Ground-state conditions that use the Hamiltonian: five empty orbitals and two lone pairs of Mg₃ as a straight chain with spacing 4.50 Å

Mg₃, as a straight chain with spacing 4.50 Å. It lies along z. We keep 4 electrons in 7 localized RHF/def2-SVP orbitals, and freeze the other 32. Filled in the mean field: 1 = s(Mg2), 2 = s(Mg3). Empty: 3 = px(Mg2), 4 = py(Mg2), 5 = px(Mg3), 6 = pz(Mg3), 7 = pz(Mg2).

H = Σ h_pq E_pq + ½ Σ (pq|rs)(E_pq E_rs − δ_qr E_ps), where E_pq = a_p†a_q + b_p†b_q, and a and b annihilate up and down electrons. Our bounds are for this finite model, defined by these rounded integrals, with h_pq = h_qp, (pq|rs) = (qp|rs) = (rs|pq) and all others zero. Repulsion integrals under 2 were replaced by their mean field. All energies are in millihartree.
h11 = −763, h22 = −762, h33 = −605, h44 = −605, h55 = −604, h66 = −614, h77 = −607, h12 = −19, h16 = 2, h17 = −47, h26 = 52, h27 = −2, h35 = −14, h67 = 31
(11|11) = 276, (11|22) = 118, (11|33) = 254, (11|44) = 254, (11|55) = 112, (11|66) = 124, (11|77) = 262, (22|22) = 276, (22|33) = 112, (22|44) = 112, (22|55) = 254, (22|66) = 258, (22|77) = 126, (33|33) = 258, (33|44) = 229, (33|55) = 108, (33|66) = 117, (33|77) = 234, (44|44) = 258, (44|55) = 107, (44|66) = 117, (44|77) = 234, (55|55) = 257, (55|66) = 231, (55|77) = 119, (66|66) = 262, (66|77) = 132, (77|77) = 268
(12|12) = 2, (13|13) = 56, (14|14) = 56, (16|16) = 5, (17|17) = 57, (25|25) = 56, (26|26) = 56, (27|27) = 5, (34|34) = 15, (37|37) = 15, (47|47) = 15, (56|56) = 15, (67|67) = 2
(11|16) = 19, (11|26) = −24, (11|27) = 14, (11|67) = 2, (22|12) = 2, (22|16) = −14, (22|17) = 24, (22|26) = −4, (22|27) = −20, (22|67) = 3, (33|16) = 18, (33|26) = −22, (33|27) = 12, (33|67) = 2, (44|16) = 18, (44|26) = −22, (44|27) = 12, (44|67) = 2, (55|12) = 2, (55|16) = −12, (55|17) = 21, (55|26) = −3, (55|27) = −18, (55|67) = 3, (66|12) = 3, (66|16) = −14, (66|17) = 26, (66|27) = −15, (66|67) = 3, (77|12) = 3, (77|16) = 15, (77|26) = −27, (77|27) = 14, (77|67) = 2
(12|17) = 7, (12|26) = −6, (13|25) = 6, (13|36) = 7, (13|56) = −3, (13|57) = 2, (14|46) = 7, (15|56) = −2, (16|17) = −2, (16|27) = 2, (17|26) = −9, (17|35) = 2, (17|67) = 2, (23|37) = 2, (24|47) = 2, (25|36) = −2, (25|37) = 3, (25|57) = −7, (26|27) = −2, (26|35) = −2, (26|67) = −2, (37|56) = −2

We want to raise a lower bound on the energy E of the lowest singlet by using that it is an eigenstate, and not just any state. The variational 2-RDM (two-electron reduced density matrix) lower bound, or bootstrap, is a semidefinite program. Its unknowns are the one- and two-body moments (expectation values), and it minimizes ⟨H⟩ under conditions that the true state meets. The moments that it finds, the minimizer, need not be those of any state. They can be taken real, and averaged over spin rotations and the changes of orbitals' signs that leave H unchanged. They obey the sum rules ⟨N⟩ = 4, ⟨E_pq N⟩ = 4⟨E_pq⟩ and ⟨S²⟩ = 0, with ⟨b_p†a_q S₊⟩ = 0 since S₊ = Σ a_p†b_p annihilates a singlet. The usual conditions are ⟨O†O⟩ ≥ 0 for every O that removes two electrons (the P condition), adds two (Q) or moves one (G), and each splits into a singlet and a triplet block by the spin of O. We first tried the removal, attachment and spin-flip conditions below on top of P, Q and G, with thresholds just under the exact ones, but together they closed only 4% of the gap. So, to give them more to do, we start with P and Q alone. At each step we try further conditions, going on to larger ones, up to a limit, if none gains much. We shortlist them by their results, and from that list keep the cheapest that gains at least nine tenths as much as the best.

For orbital 1, say, α1 = a1†a1, β1 = b1†b1, α1′ = 1 − α1, n1 = E11, m1 = 2 − n1, S1 is its spin, and z1, s1 and d1 project on zero, single and double occupation. A configuration lists the number of electrons in each orbital. The upper bound comes from a trial state, here the lowest singlet eigenvector, at −2078.177. Its main configurations, with their weights rounded down, are 2200000 86.9%, 2000200 2.8%, 2000020 2.5%, 0202000 2.4%, 0220000 2.4%, 0200002 1.9%. Numbers are computed in floating point unless they are called proved. Proved bounds are rounded outwards. Unproved energies and gains can be off by 1 in their last digit, as we round them so that they add up. Working uses the printed numbers, an expectation value given without working uses the unrounded moments, and a 0 may be a small number rounded.

If O takes the state into sectors whose energies are all at least E + Δ, then ⟨O†[H, O]⟩ ≥ Δ⟨O†O⟩. With O a combination of single annihilators (removal) or creators (attachment), this is a matrix condition on the two-body moments, as in the extended Koopmans theorem. For spin flips, O is a combination of the a_p†b_q, and we add the same inequality for O†, which cancels the three-body terms.

We need proved thresholds Δ. The trial state proves E ≤ −2078.177, and P, Q and G prove these bounds on the neighbouring sectors, all rounded outwards.
Removing an electron gives a doublet, at least −1831.254. So removal energies are at least −1831.254 − (−2078.177) ≥ 246.
Adding an electron gives a doublet, at least −2048.274. So attachment energies are at least −2048.274 − (−2078.177) ≥ 29.
Flipping a spin gives a triplet, at least −2030.258. So spin-flip energies are at least −2030.258 − (−2078.177) ≥ 47.

Step 1. P and Q give −2122.303, which leaves a gap of 44.126. We show a few of the moments, rounded, in units of 10⁻³. We mostly pick ones that differ a lot from the trial state's, or that a test below depends on.
moment | meaning | trial state | minimizer
n3 | electrons in px(Mg2) | 53 | 414
m1m2 | holes in s(Mg2) times holes in s(Mg3) | 19 | 1506
S1·S2 | spin correlation of s(Mg2) and s(Mg3) | 0 | −303
E21² | a pair from s(Mg2) to s(Mg3) | 5 | −28
E31E52 | electrons from s(Mg2) to px(Mg2) and from s(Mg3) to px(Mg3) | −33 | −1756
E71E62 | electrons from s(Mg2) to pz(Mg2) and from s(Mg3) to pz(Mg3) | 53 | 1037
E73E65 | electrons from px(Mg2) to pz(Mg2) and from px(Mg3) to pz(Mg3) | −1 | −633
Against the trial state, the minimizer changes the terms of H that move no electrons by −6.78. Among the others, it saves most on moving two electrons from s(Mg2) and s(Mg3) to px(Mg2) and px(Mg3) (−20.67), then two electrons from s(Mg2) and s(Mg3) to pz(Mg3) and pz(Mg2) (−18.77), then an electron from s(Mg3) to pz(Mg2) (−15.95).
With K = n3 + n4 + n5 + n6 + n7 electrons excited, ⟨K(K − 1)⟩/⟨K⟩ would be 1 for double excitations alone. It is 1.13 in the trial state and 2.42 in the minimizer, whose excitations come in larger bunches.

The largest Δ at which each condition holds in the trial state is 260 for removal, 62 for attachment and 86 for spin flips, and in the minimizer 243, 67 and 10. That leaves out the eigenvectors of the right-hand side's matrix with eigenvalues under 0.0001.

At each step we search separately for broken removal, attachment and spin-flip inequalities, and reserve up to two numbered tests for them in this step, and up to one in each later step, even if other kinds of test promise more. To find the other numbered tests, we scan thousands of simple inequalities at the minimizer, and pick a few that it breaks, favouring short ones with a large estimated gain.

(1) This tests the energy of flipping a spin in px(Mg2), with O = a3†b3. We write out the commutator's largest terms, with the moments as plain numbers, and add the others last.
⟨[O†, [H, O]]⟩ = ⟨−6 E31E52 + 2 E73E65 − 6 E52E13 + 14 E53 − 3 E52E37 + 3 E31E56 + (448/3) S1·S3 + …⟩ = −6(−1.7559) + 2(−0.633) − 6(−0.0773) + 14(0.012) − 3(0.0358) + 3(0.0255) + (448/3)(0.0003) + 0.06 ≈ 9.98
⟨O†O + OO†⟩ = ⟨n3 − 2 d3⟩ = 0.3837
With Δ = 47, ⟨[O†, [H, O]]⟩ − Δ⟨O†O + OO†⟩ = 9.98 − 47(0.3837) ≈ −8.05, which is impossible. The trial state gives 0.13.

(2) An orbital that is empty or doubly occupied acts as a spin ½ (Anderson's pseudospin), which adding a pair flips. W = ¼[(n1 − 1)(n2 − 1) − (E12² + E21²)] is a product of the pseudospins of s(Mg2) and s(Mg3). It is ¼ or −¾ if neither is singly occupied, and otherwise 0. So W ≤ ¼(1 − s2).
⟨¼(1 − s2) − W⟩ = ⟨¼ m1 + ½ z2 − ¼ m1m2 + ½ E21²⟩ = ¼(661) + ½(46) − ¼(1506) + ½(−28) ≈ −202, which is impossible. The trial state gives 65.

Erdahl's T1 condition is ⟨O†O + OO†⟩ ≥ 0 for any sum O of products of three annihilators. The three-body terms cancel. T2 is like T1, but for products of a creator followed by two annihilators. Braces limit O to some orbitals. We can ask that a few orbitals have a positive reduced density matrix, with only the electron numbers and spins that the other orbitals can complete. Its higher moments are new unknowns, shared with any other condition on those orbitals.
A condition's cost is its number of Lagrange multipliers: one for an equation or inequality, and r(r + 1)/2 for each spin block with r rows, which makes 3724 for P, Q and G. Its least eigenvalue is that of its matrix at the current minimizer, in the moments' units, with a row for each distinct product of operators. Its gain is the rise in the bound when we add it and solve again. A density matrix has a row for each allowed state. Higher moments are chosen to make the least eigenvalue as large as possible, even where kept conditions share them.
To search for good orbitals for a type of condition, we estimate the gains of many choices, solve with up to three of the most promising, and list the best. Other candidates may just take the orbitals of a numbered test. In all we solve with 14 conditions, and list 10.
condition | cost | least eigenvalue | gain
(1) alone | 1 | – | 3.085
density matrix of {1,2} | 15 | −106 | 2.386
attachment energies ≥ 29 | 28 | – | 0.000
removal energies ≥ 246 | 28 | – | 0.007
T1 on {2,5,6} | 37 | −167 | 13.978
T2 on {1,2} | 39 | −385 | 1.949
(2) for every choice of orbitals | 42 | – | 1.748
singlet G | 1225 | −590 | 42.321
spin-flip energies ≥ 47 | 1225 | – | 16.555
triplet G | 1225 | −210 | 17.125
We keep singlet G, and the gap falls to 1.805.

Step 2. The unit is now 10⁻⁴.
moment | meaning | trial state | minimizer
d7 | pz(Mg2) doubly occupied | 204 | 238
m1m2 | holes in s(Mg2) times holes in s(Mg3) | 193 | 1367
m1n6 | holes in s(Mg2) times electrons in pz(Mg3) | 111 | 729
S1·S5 | spin correlation of s(Mg2) and px(Mg3) | −1 | −76
E62² | a pair from s(Mg3) to pz(Mg3) | −3214 | −3335
⟨K(K − 1)⟩/⟨K⟩ is 1.90, against 1.13 in the trial state.

(3) This tests the energy of flipping a spin in s(Mg2) and px(Mg3), with O = −a1†b1 + a5†b5.
⟨[O†, [H, O]]⟩ = ⟨9 E71E62 − 8 E31E52 − 2 E61E72 − 16 E52E13 − 8 E12E53 + 152 S1·S7 + 9 E71E26 + …⟩ = 9(0.0623) − 8(−0.0478) − 2(−0.1368) − 16(0.0162) − 8(0.0273) + 152(−0.0014) + 9(−0.0202) + 0.65 ≈ 0.99
⟨O†O + OO†⟩ = ⟨m1 + n5 − 2 z1 − 2 d5 − (8/3) S1·S5⟩ = 0.0326
With Δ = 47, ⟨[O†, [H, O]]⟩ − Δ⟨O†O + OO†⟩ = 0.99 − 47(0.0326) ≈ −0.54, which is impossible. The trial state gives 0.79. Mixing in 0.54/1.33 ≈ 41% of the trial state would repair it, so alone it can close at most that much of the gap.

(4) The spin of pz(Mg2) can't pair fully with s(Mg2) and s(Mg3) at once. They have spin j ≤ 1, and its product with a spin ½ is at least −(j + 1)/2. So S7·(S1 + S2) ≥ −s7.
⟨s7 + S1·S7 + S2·S7⟩ = −14 + (−14) + (−46) = −74, which is impossible. The trial state gives 14.8. So alone it can close at most 74/88.8 ≈ 83% of the gap.

The stability condition is ⟨[O†, [H, O]]⟩ ≥ 0 for every combination O of the E_pq, which keeps N and S and so can't lower the energy.
We solve with 14 conditions, and list 10.
condition | cost | least eigenvalue | gain
(4) alone | 1 | – | 0.056
(3) alone | 1 | – | 0.004
attachment energies ≥ 29 | 28 | – | 0.000
removal energies ≥ 246 | 28 | – | 0.000
T2 on {6,7} | 39 | −30 | 0.088
(4) for every choice of orbitals | 105 | – | 0.264
T1 on {2,5,6,7} | 220 | −59 | 0.179
spin-flip energies ≥ 47 | 1225 | – | 0.013
stability condition | 1225 | – | 0.000
triplet G | 1225 | −145 | 0.689
The last addition has cut the gain of spin-flip energies ≥ 47 from 16.555 to 0.013. We keep triplet G, and the gap falls to 1.116.

Step 3.
moment | meaning | trial state | minimizer
m1m2 | holes in s(Mg2) times holes in s(Mg3) | 193 | 1055
m1n6 | holes in s(Mg2) times electrons in pz(Mg3) | 111 | 517
m2n5 | holes in s(Mg3) times electrons in px(Mg3) | 1229 | 1262
m2n6 | holes in s(Mg3) times electrons in pz(Mg3) | 1132 | 1196
E61E72 | electrons from s(Mg2) to pz(Mg3) and from s(Mg3) to pz(Mg2) | −510 | −937
⟨K(K − 1)⟩/⟨K⟩ is 1.69, against 1.13 in the trial state.

(5) X = α2′ + β2′ − α5 − α6 takes integer values, so X(X − 1) ≥ 0.
⟨½X(X − 1)⟩ = ⟨α5 + α6 + α2′β2′ − α2′α5 − β2′α5 − α2′α6 − β2′α6 + α5α6⟩ = 318 + 304 + 583 − 316 − 315 − 301 − 297 + 8 = −16, which is impossible. The trial state gives 10.5.

T2′ extends T2 by letting each of its two squares add its own single annihilators, on any of the same orbitals, to O. Three sets in braces give the orbitals for each of O's three factors.
We solve with 19 conditions, and list 11.
condition | cost | least eigenvalue | gain
removal energies ≥ 246 | 28 | – | 0.000
attachment energies ≥ 29 | 28 | – | 0.000
T2 on {6,7} | 39 | −7.7 | 0.011
density matrix of {2,5,6} | 91 | −2.1 | 0.043
(5) for every choice of orbitals | 105 | – | 0.035
(4) for every choice of orbitals | 105 | – | 0.004
T1 on {2,5,6,7} | 220 | −34 | 0.100
T2 on {4,6,7} | 423 | −18 | 0.045
density matrix of {1,2,6,7} | 507 | −6.7 | 0.681
T2′ on {6,7}†{1,2,6}{1,2,7} | 744 | −58 | 0.278
spin-flip energies ≥ 47 | 1225 | – | 0.000
We keep the density matrix of {1,2,6,7}, and the gap falls to 0.435.

Step 4.
moment | meaning | trial state | minimizer
z1 | s(Mg2) empty | 737 | 700
z2 | s(Mg3) empty | 592 | 564
m1m2 | holes in s(Mg2) times holes in s(Mg3) | 193 | 329
S1·S2 | spin correlation of s(Mg2) and s(Mg3) | 1 | −66
E52² | a pair from s(Mg3) to px(Mg3) | −3387 | −3427
Against the trial state, the minimizer changes the terms of H that move no electrons by +0.44. Among the others, it saves most on moving a pair from s(Mg3) to px(Mg3) (−0.22), then two electrons from s(Mg2) and s(Mg3) to px(Mg2) and px(Mg3) (−0.17), then a pair from s(Mg2) to pz(Mg3) (−0.11).

(6) This tests the energy of flipping a spin in s(Mg2) and s(Mg3), with O = −a1†b1 + a2†b2.
⟨[O†, [H, O]]⟩ = ⟨(64/3) E71E62 − 16 E31E52 + 68 E21 − 8 E51E32 + (20/3) E61E72 + 12 E71E26 + (64/3) S1·S2 + …⟩ = (64/3)(0.0571) − 16(−0.0473) + 68(0.0094) − 8(0.049) + (20/3)(−0.0544) + 12(−0.0175) + (64/3)(−0.0066) + (−0.14) ≈ 1.37
⟨O†O + OO†⟩ = ⟨m1 + m2 − 2 z1 − 2 z2 − (8/3) S1·S2⟩ = 0.0392
With Δ = 47, ⟨[O†, [H, O]]⟩ − Δ⟨O†O + OO†⟩ = 1.37 − 47(0.0392) ≈ −0.47, which is impossible. The trial state gives 1.13. So alone it can close at most 0.47/1.6 ≈ 29% of the gap.

(7) This tests the amplitude for moving a pair from s(Mg3) to px(Mg3) with the T1 operators u = a2b2a6 and v = a5b5a6, writing (u,v) for ⟨u†v + vu†⟩.
(u,u) = ⟨α2β2α6 + α2′β2′α6′⟩ = ⟨α6 + α2′β2′ − α2′α6 − β2′α6⟩ = 295 + 564 − 286 − 282 = 291
(v,v) = ⟨α5β5α6 + α5′β5′α6′⟩ = ⟨1 − α5 − β5 − α6 + α5β5 + α5α6 + β5α6⟩ = 10000 − 319 − 319 − 295 + 317 + 8 + 7 = 9399
(u,v) = ⟨a5†b5†b2a2⟩ = −1713
For O = 11u + 2v, (O,O) = 121(291) + 4(9399) + 44(−1713) = −2565, which is impossible. The trial state gives 1305.

We solve with 11 conditions, and list 7.
condition | cost | least eigenvalue | gain
(6) alone | 1 | – | 0.014
removal energies ≥ 246 | 28 | – | 0.000
attachment energies ≥ 29 | 28 | – | 0.000
T2 on {3,4} | 39 | −0.70 | 0.001
(7) for every choice of orbitals | 210 | – | 0.067
T1 on {2,5,6,7} | 220 | −34 | 0.163
spin-flip energies ≥ 47 | 1225 | – | 0.033
The last addition has raised the gain of T1 on {2,5,6,7} from 0.100 to 0.163. We keep T1 on {2,5,6,7}, and the gap falls to 0.272.

Step 5.
moment | meaning | trial state | minimizer
z1 | s(Mg2) empty | 737 | 722
m1m2 | holes in s(Mg2) times holes in s(Mg3) | 193 | 328
m1n3 | holes in s(Mg2) times electrons in px(Mg2) | 1059 | 1076
S1·S2 | spin correlation of s(Mg2) and s(Mg3) | 1 | −19
E51E32 | electrons from s(Mg2) to px(Mg3) and from s(Mg3) to px(Mg2) | 223 | 478

(8) X = α1′ + β1′ − α3 − α4 − β7 takes integer values, so X(X − 1) ≥ 0.
⟨½X(X − 1)⟩ = ⟨α3 + α4 + β7 + α1′β1′ − α1′α3 − β1′α3 − α1′α4 − β1′α4 − α1′β7 − β1′β7 + α3α4 + α3β7 + α4β7⟩ = 272 + 266 + 220 + 722 − 270 − 268 − 265 − 265 − 210 − 214 + 1 + 3 + 3 = −5, which is impossible. The trial state gives 8.8. So alone it can close at most 5/13.8 ≈ 36% of the gap.

We solve with 28 conditions, and list 12. From a long list like this one we also drop some at random, but never the best of all.
condition | cost | least eigenvalue | gain
(8) alone | 1 | – | 0.005
removal energies ≥ 246 | 28 | – | 0.000
attachment energies ≥ 29 | 28 | – | 0.000
(7) for every choice of orbitals | 210 | – | 0.000
T1 on {1,2,3,4} | 220 | 40 | 0.000
T1 on {1,2,5,6,7} | 875 | −8.6 | 0.033
spin-flip energies ≥ 47 | 1225 | – | 0.000
T2 on {2,3,5}†{3,5}{1,2,3,6,7} | 2031 | −14 | 0.061
T2′ on {1,2,3,5} | 2928 | −13 | 0.016
T2 on {1,2,3,5,6} | 9150 | −15 | 0.059
T2′ on {1,2,5,6,7} | 10455 | −8.8 | 0.096
T2′ on {2,3,5,6,7}†{3,5,7}{1,2,3,6,7} | 11983 | −15 | 0.076
We keep T2′ on {1,2,5,6,7}, and the gap falls to 0.176.

How much does the threshold matter? The least spin-flip energy, from the sectors' lowest eigenvalues, is 85.5. We impose the spin-flip condition with several thresholds, valid or not.
Δ | bound at the start | with our other additions
−3 | −2122.235 | −2078.353
47 | −2105.748 | −2078.353
91 | −2100.909 | over 100 above the trial state
136 | over 100 above the trial state | over 100 above the trial state
186 | over 100 above the trial state | over 100 above the trial state
From Δ = 91 on, a result lies above the trial state's −2078.177. So a threshold that is only guessed can give a false bound.

Our five additions cost 13632. Leaving out each addition in turn would lose 5.014, 0.043, 0.033, 0.002 and 0.096. For comparison, P, Q and G leave 1.116 alone, or 0.018 with all of T2′.

For the conditions that we kept, the Lagrange multipliers write H as a constant plus terms with nonnegative expectation values (a sum-of-squares certificate, too long to print). Rounding them and the trial state, checking in exact arithmetic and rounding the result outwards proves −2078.354 ≤ E ≤ −2078.177.
Evaluating the certificate in the trial state shows where the remaining gap is, rounded so as to add up: 0.041 in P, 0.079 in singlet G, 0.013 in triplet G, 0.008 in the density matrix of {1,2,6,7}, 0.005 in T1 on {2,5,6,7} and 0.030 in T2′ on {1,2,5,6,7}. The other condition has under 0.001.